Dicke model of 5 + 50 + 10 qubits

Qubits with Pauli matrices X, Y, Z form groups of N = 5, 50 and 10, and Σₛ sums over group s. They couple to an untruncated mode through q = a + a† and yₛ = ΣₛXᵢ/√Nₛ. In units of a's quantum,
H = a†a + 0.125Σ₁Zᵢ + 0.25Σ₂Zᵢ + 0.75Σ₃Zᵢ + 0.4qy₁ + 0.25qy₂ + 0.4qy₃.
Enclose the ground energy E over all spin sectors, and ⟨q²⟩.

Bounds are rounded outwards (lower ones down, upper ones up), and product states' energies are rounded up. Gaps come from the printed numbers.

With |A|² = A†A, a†a = |a − a†|²/4 + q²/4 − 1/2, so the commuting coordinates x = (q, y₁, y₂, y₃) have the potential xᵀKx/4, with K = [1, 0.8, 0.5, 0.8; 0.8, 0, 0, 0; 0.5, 0, 0, 0; 0.8, 0, 0, 0]. The qubits' splittings are Δ = 0.25, 0.5, 1.5. If each group were an oscillator (Holstein–Primakoff), the squared frequencies would be the eigenvalues of diag(1, 0.25, 0.5, 1.5)(K + diag(0, 0.25, 0.5, 1.5)), so z⁴ − 3.5625z³ + 2.03625z² + 0.23515625z − 0.087421875 = 0 and z ≈ −0.220, 0.178, 0.792, 2.81. A negative root means that ⟨X⟩ = 0 is unstable at large N, so there is no estimate. A product state with ⟨X⟩ = 0.993, 0.633, 0.698, and each mode in its best Gaussian state, gives E ≤ −23.4739. Ritz's method on 3822 permutation-symmetric states about it gives E ≤ −23.5322, a gain of C ≈ 0.0583.

From below, subtract |A|²/4 for one operator A on each mode and each qubit, as if the ground state were a Gaussian in x.
For a: A = (a − a†) + 0.927q + 1.143y₁ + 0.424y₂ + 0.414y₃. Its commutator leaves (0.927 − 1)/2 = −0.0365.
For a qubit of group 1: A = −icY + 1.439(X − y₁/√5) + (0.041q + 0.244y₁ − 0.056y₂ − 0.018y₃)/√5. Its own X has the weight 1.439 + (0.244 − 1.439)/5 = 1.2, so c = 0.25/1.2 ≈ 0.20833 makes the commutator supply 0.125Z. In the sum over the group, Σ(X − y/√N)² = N − y² and its cross terms cancel, so the group costs 5(c² + 1.439²)/4 ≤ 2.6427.
For a qubit of group 2: A = −icY + 0.805(X − y₂/√50) + (0.206q − 0.752y₁ + 0.674y₂ − 0.063y₃)/√50. Its own X has the weight 0.805 + (0.674 − 0.805)/50 = 0.80238, so c = 0.5/0.80238 ≈ 0.62315, and the cost is 50(c² + 0.805²)/4 ≤ 12.9543.
For a qubit of group 3: A = −icY + 1.451(X − y₃/√10) + (0.309q − 0.372y₁ − 0.097y₂ + 1.388y₃)/√10. Its own X has the weight 1.451 + (1.388 − 1.451)/10 = 1.4447, so c = 1.5/1.4447 ≈ 1.03828, and the cost is 10(c² + 1.451²)/4 ≤ 7.9586.
Let W's rows be the linear forms in x that end each A. What is left of K is
K + diag(0, 1.439², 0.805², 1.451²) − WᵀW = [0.001073, 0.000295, 0.000377, 0.001046; 0.000295, 0.000848, −0.000204, 0.00015; 0.000377, −0.000204, 0.001428, 0.000554; 0.001046, 0.00015, 0.000554, 0.003168].
That is positive semidefinite, with the nonzero pivots 0.0011, 7.7e-4, 0.0012, 0.0021, so E ≥ −0.0365 − 2.6427 − 12.9543 − 7.9586 = −23.5921.

With more digits, and with parts of W left out:
restriction | lower bound | gap/C | time
no x in the mode's A (adiabatic) | −23.974 | 7.6 | 20 ms
W diagonal | −24.751 | 21 | 20 ms
no q in the qubits' A | −23.644 | 1.9 | 20 ms
no y in the mode's A | −23.967 | 7.5 | 20 ms
no restriction | −23.5815 | 0.85 | 20 ms

Re-optimized squares give H + 0.01q² ≥ −23.2606 and H − 0.01q² ≥ −23.9466. Subtracting E ≤ −23.5322 and dividing shows 27.16 ≤ ⟨q²⟩ ≤ 41.44 in the ground state, where a's vacuum has 1.

With one thing changed, and C taken afresh in each row:
change | product state's ⟨X⟩ | its energy | oscillator estimate | E | gap/C
mode–qubit couplings × 0.25 | 0, 0, 0 | −20.6250000 | −20.6405629 | [−20.6404683, −20.6404592] | 5.9e-4
× 0.5 | 0, 0, 0 | −20.62500 | −20.71264 | [−20.70449, −20.70350] | 0.013
× 0.75 | 0.938, 0.258, 0.304 | −21.025 | unstable | [−21.141, −21.102] | 0.51
× 1.5 | 0.999, 0.921, 0.942 | −38.437 | unstable | [−38.506, −38.454] | 3.1
× 2 | 1, 0.975, 0.982 | −63.796 | unstable | [−63.848, −63.810] | 2.7
each N × 4 | 0.993, 0.633, 0.698 | −93.895 | unstable | [−94.000, −93.953] | 0.81
each N × 20 | 0.993, 0.633, 0.698 | −469.479 | unstable | [−469.583, −469.536] | 0.82